Three different atoms in a one-dimensional trap

Atoms A, B and C of masses 4, 1 and 4 move on a continuous line, each in a harmonic trap with ħ = ω = 1. Pairs repel by gδ(x − x′), with g(AB) = 5, g(AC) = 1 and g(BC) = 1. E is the lowest level of even parity of the internal motion, without the centre of mass's ½.

Bounds are rounded outwards (lower ones down, upper ones up). Gaps come from the printed numbers.

In mass-scaled coordinates this is a plane oscillator, where a pair of reduced mass μ makes a δ line of strength γ = g√μ: 5√(4/5) = 4.4721 for AB, 1√2 = 1.4142 for AC and 1√(4/5) = 0.89443 for BC. Each ordering fills a wedge of angle φ, with cos²φ = (4/5) × 2/4² = 1/10 (71.57°) for BAC, cos²φ = (4/5) × (4/5)/1² = 16/25 (36.87°) for ABC and cos²φ = 2 × (4/5)/4² = 1/10 (71.57°) for ACB. Free levels are 1, 3, 3, 3, 5, 5, 5, 5, …, and hard cores on all three pairs give 1 + 180°/71.57° in BAC, so 1 ≤ E ≤ 3.516.

In the free state with (0, 0) quanta along and across AB, √π V = 4.4721 + 1.4142 + 0.89443 ≈ 6.781, so first order estimates 1 + 6.781/√π = 4.826, beyond even the hard-core value.

Weinstein weakens each line by letting it act on only n Hermite modes. With G their free resolvent, each negative eigenvalue of 1/γ + G(ε) is a level lifted above ε. Take ε = 2.19 and the mode exp(−x²/2), which leaves 1.69 for the motion across. On one line G = Γ(−0.595)/2Γ(−0.095) = 0.16423. Between lines √π G = Σⱼ C(2j, j) 4⁻ʲ cos²ʲφ/(2j + 1 − ε):
AB and AC: −1/1.19 + (1/20)/0.81 + (3/800)/2.81 + (1/3200)/4.81 + 2.73×10⁻⁵/6.81 + …, so the whole series gives G = −0.43849
AB and BC: −1/1.19 + (8/25)/0.81 + (96/625)/2.81 + (256/3125)/4.81 + 0.0459/6.81 + …, so G = −0.20360
AC and BC: −1/1.19 + (1/20)/0.81 + (3/800)/2.81 + (1/3200)/4.81 + 2.73×10⁻⁵/6.81 + …, so G = −0.43849.
On AB, AC and BC, 1/γ + G = [[0.22361 + 0.16423, −0.43849, −0.20360], [−0.43849, 0.70711 + 0.16423, −0.43849], [−0.20360, −0.43849, 1.11803 + 0.16423]], with eigenvalues −0.0014, 0.978 and 1.57. Of one free level under 2.19, none can stay, so E ≥ 2.19. At 2.24, [[0.432, −0.417, −0.169], [−0.417, 0.916, −0.417], [−0.169, −0.417, 1.327]] lifts zero of one, too few.

Rayleigh–Ritz with polynomials in each wedge's polar coordinates gives upper bounds. Gaps are relative to the shift from 1, about 1.46.
n | trial functions | lower | upper | gap | time
1 | 7 | 2.19 | 2.52 | 23% | 0.11 s
2 | 19 | 2.432 | 2.462 | 2.1% | 0.12 s
4 | 61 | 2.4553 | 2.4604 | 0.35% | 0.15 s
8 | 127 | 2.4590 | 2.4604 | 0.096% | 0.22 s
16 | 271 | 2.46000 | 2.46039 | 0.027% | 0.39 s
32 | 433 | 2.46026 | 2.46039 | 0.0089% | 0.95 s
So 2.46026 ≤ E ≤ 2.46039. Eight modes give 1.832 without AB (whose trial ⟨V⟩ is 0.132), 1.942 without AC (whose trial ⟨V⟩ is 0.295) and 2.201 without BC (whose trial ⟨V⟩ is 0.156).

The same methods enclose the other low levels of this symmetry.
level | free | bounds (lower at n = 8) | all cores hard
second | 3 | [3.267821, 3.267832] | 1 + 180°/71.57° ≈ 3.515 in ACB
third | 3 | [4.19527, 4.19561] | 3 + 180°/71.57° ≈ 5.515 in BAC
fourth | 3 | [4.3368, 4.3402] | 3 + 180°/71.57° ≈ 5.515 in ACB
fifth | 5 | [5.246623, 5.246650] | 1 + 180°/36.87° ≈ 5.882 in ABC
sixth | 5 | [5.379794, 5.379830] | 1 + 360°/71.57° ≈ 6.030 in BAC

Scaling all couplings:
g(AB), g(AC), g(BC) | lower at n = 16 | upper
0.5, 0.1, 0.1 | 1.331198 | 1.331210
2.5, 0.5, 0.5 | 2.05364 | 2.05389
10, 2, 2 | 2.84008 | 2.84043
50, 10, 10 | 3.352083 | 3.352170